Order of two Bloch levels at k = (1/2, 1/2, 0) in a body-centred orthorhombic lattice with space group I222

A particle in the infinite continuum has H = −∇² + V, with

V = −0.4 C₁ − 0.3 C₂ − 0.2 C₃
C₁ = cos x cos y
C₂ = cos y cos z
C₃ = sin 2x sin y sin z

The coordinates are the phases bᵢ·r of the conventional cell's reciprocal basis, so ∇² = ∂x² + 1.5∂y² + 2∂z², with energies in units of ħ²b₁²/2m. Reciprocal vectors G = (h, j, l) have integer entries with h + j + l even, and |G|² = h² + 1.5j² + 2l².

At Bloch vector k = (1/2, 1/2, 0), sector A is even under (x, y, z) → (−x, −y, z). Sector B is odd under (−x, −y, z). Bound their lowest levels, E_A and E_B, and Δ = E_B − E_A.

Bounds are rounded outwards (lower ones down, upper ones up), and each term in a sum's upper bound is rounded up. Percentages, and bounds on Δ for this V, come from the printed numbers.

Term by term V ≥ −(0.4×1 + 0.3×1 + 0.2×1) = −0.9, and subdividing the cell proves V ≥ v = −0.701.

Sector A has symmetrized waves of kinetic energy 0.625, 2.625, 2.625, …, of which ten are needed.

function | kinetic energy t | mean square
f₁ = cos(x/2 + y/2) | 0.625 | 1/2
f₂ = cos(3x/2 − y/2) | 2.625 | 1/2
f₃ = cos(x/2 − y/2) cos z | 2.625 | 1/4
f₄ = cos(x/2 − 3y/2) | 3.625 | 1/2
f₅ = cos(3x/2 + y/2) sin z | 4.625 | 1/4
f₆ = cos(3x/2 + 3y/2) | 5.625 | 1/2
f₇ = cos(x/2 + 3y/2) cos z | 5.625 | 1/4
f₈ = cos(3x/2 − 3y/2) sin z | 7.625 | 1/4
f₉ = cos(5x/2 − y/2) sin z | 8.625 | 1/4
f₁₀ = cos(5x/2 + 3y/2) sin z | 11.625 | 1/4

C₁f₁ = (1/4) f₁ + (1/4) f₂ + (1/4) f₄ + (1/4) f₆
C₂f₁ = (1/2) f₃ + (1/2) f₇
C₃f₁ = −(1/4) f₅ + (1/4) f₈ + (1/4) f₉ − (1/4) f₁₀
Vf₁ = −0.1 f₁ − 0.1 f₂ − 0.15 f₃ − 0.1 f₄ + 0.05 f₅ − 0.1 f₆ − 0.15 f₇ − 0.05 f₈ − 0.05 f₉ + 0.05 f₁₀

So f₁ has energy θ = 0.625 − 0.1 = 0.525, and squared couplings (after normalization) w₂ = 0.1² = 0.01, w₃ = 0.15²/2 = 0.01125, w₄ = 0.1² = 0.01, w₅ = 0.05²/2 = 0.00125, w₆ = 0.1² = 0.01, w₇ = 0.15²/2 = 0.01125, w₈ = 0.05²/2 = 0.00125, w₉ = 0.05²/2 = 0.00125 and w₁₀ = 0.05²/2 = 0.00125. Orthogonal to f₁, H ≥ t + v ≥ 2.625 − 0.701 = 1.924. By the Schur complement, any E below 1.924 with Σ w/(t + v − E) ≤ θ − E is a lower bound. At E = 0.499 the sum is 0.02125/1.425 + 0.01/2.425 + 0.00125/3.425 + 0.02125/4.425 + 0.00125/6.425 + 0.00125/7.425 + 0.00125/10.425 ≤ 0.0150 + 0.0042 + 0.0004 + 0.0049 + 0.0002 + 0.0002 + 0.0002 = 0.0251, and θ − E = 0.026, so E_A ≥ 0.499. Temple's inequality, with variance Σw = 0.0575 and the second level at least 1.924, gives 0.525 − 0.0575/1.399 ≥ 0.483. V averages −0.1 in f₃, so f₁ + u f₃ has energy (0.525 − 0.15 u + 1.2625 u²)/(1 + 0.5 u²), and u = 0.075 gives E_A ≤ 0.520.

Sector B starts at t = 0.625, 2.625, 2.625, …, of which ten are needed.

function | t | mean square
g₁ = sin(x/2 + y/2) | 0.625 | 1/2
g₂ = sin(3x/2 − y/2) | 2.625 | 1/2
g₃ = sin(x/2 − y/2) cos z | 2.625 | 1/4
g₄ = sin(x/2 − 3y/2) | 3.625 | 1/2
g₅ = sin(3x/2 + y/2) sin z | 4.625 | 1/4
g₆ = sin(3x/2 + 3y/2) | 5.625 | 1/2
g₇ = sin(x/2 + 3y/2) cos z | 5.625 | 1/4
g₈ = sin(3x/2 − 3y/2) sin z | 7.625 | 1/4
g₉ = sin(5x/2 − y/2) sin z | 8.625 | 1/4
g₁₀ = sin(5x/2 + 3y/2) sin z | 11.625 | 1/4

C₁g₁ = −(1/4) g₁ + (1/4) g₂ − (1/4) g₄ + (1/4) g₆
C₂g₁ = (1/2) g₃ + (1/2) g₇
C₃g₁ = (1/4) g₅ − (1/4) g₈ + (1/4) g₉ − (1/4) g₁₀
Vg₁ = 0.1 g₁ − 0.1 g₂ − 0.15 g₃ + 0.1 g₄ − 0.05 g₅ − 0.1 g₆ − 0.15 g₇ + 0.05 g₈ − 0.05 g₉ + 0.05 g₁₀

Here θ = 0.625 + 0.1 = 0.725, and w₂ = 0.1² = 0.01, w₃ = 0.15²/2 = 0.01125, w₄ = 0.1² = 0.01, w₅ = 0.05²/2 = 0.00125, w₆ = 0.1² = 0.01, w₇ = 0.15²/2 = 0.01125, w₈ = 0.05²/2 = 0.00125, w₉ = 0.05²/2 = 0.00125 and w₁₀ = 0.05²/2 = 0.00125. E must stay below 2.625 − 0.701 = 1.924. At E = 0.696 the sum is 0.02125/1.228 + 0.01/2.228 + 0.00125/3.228 + 0.02125/4.228 + 0.00125/6.228 + 0.00125/7.228 + 0.00125/10.228 ≤ 0.0174 + 0.0045 + 0.0004 + 0.0051 + 0.0003 + 0.0002 + 0.0002 = 0.0281, and θ − E = 0.029, so E_B ≥ 0.696. Temple's inequality, with variance Σw = 0.0575, gives 0.725 − 0.0575/1.199 ≥ 0.677. V averages 0.1 in g₃, so g₁ + u g₃ has energy (0.725 − 0.15 u + 1.3625 u²)/(1 + 0.5 u²), and u = 0.075 gives E_B ≤ 0.720.

So far 0.176 ≤ Δ ≤ 0.221, which already puts A lower. Now let P project on a sector's n functions of least kinetic energy, listed above or not. Ritz's upper bound ignores the rest. Schur's lower bound keeps the couplings to them, but lowers V to −0.701 among them. Aronszajn's lowers W = V + 0.701 ≥ 0 to WP(PWP)⁻¹PW, and also bounds the second level, which Temple's inequality needs.

sector | n | Ritz (upper) | Schur | Aronszajn | Temple | (upper − best lower)/splitting | time
A | 1 | 0.525 | 0.500 | 0.501 | 0.483 | 12% | 5 ms
A | 4 | 0.515 | 0.503 | 0.504 | 0.494 | 5.5% | 5 ms
A | 10 | 0.50608 | 0.50555 | 0.50555 | 0.50405 | 0.26% | 6 ms
A | 28 | 0.5055987 | 0.5055952 | 0.5055952 | 0.5055748 | 0.0017% | 9 ms
B | 1 | 0.725 | 0.697 | 0.698 | 0.677 | 13% | 5 ms
B | 4 | 0.7142 | 0.7048 | 0.7050 | 0.6962 | 4.6% | 5 ms
B | 10 | 0.70698 | 0.70641 | 0.70641 | 0.70476 | 0.28% | 6 ms
B | 28 | 0.7064726 | 0.7064692 | 0.7064692 | 0.7064483 | 0.0017% | 9 ms

Hence 0.2008705 ≤ Δ ≤ 0.2008774, and A is lower. Among all the levels at this k (uncertified), E_A is band 1 and E_B is band 2.

First-order perturbation theory gives Δ = 0.2. Second order gives 0.525 − 0.02125/2 − 0.01/3 − 0.00125/4 − 0.02125/5 − 0.00125/7 − 0.00125/8 − 0.00125/11 ≈ 0.506031 for A, which is provably too high, by about 0.22% of |Δ|. For B it gives 0.725 − 0.02125/2 − 0.01/3 − 0.00125/4 − 0.02125/5 − 0.00125/7 − 0.00125/8 − 0.00125/11 ≈ 0.706031, which is provably too low, by about 0.22% of |Δ|.

By Hellmann–Feynman, ⟨C⟩ is a level's slope in that term's amplitude. The means in the converged states are uncertified, and the last column is proved.

term | mean in f₁ | in state A | in g₁ | in state B | Δ without the term
C₁ | 1/4 | 0.30 | −1/4 | −0.20 | [−0.000001, 0.000001]
C₂ | 0 | 0.06 | 0 | 0.05 | [0.199, 0.200]
C₃ | 0 | 0.01 | 0 | 0.01 | [0.200, 0.201]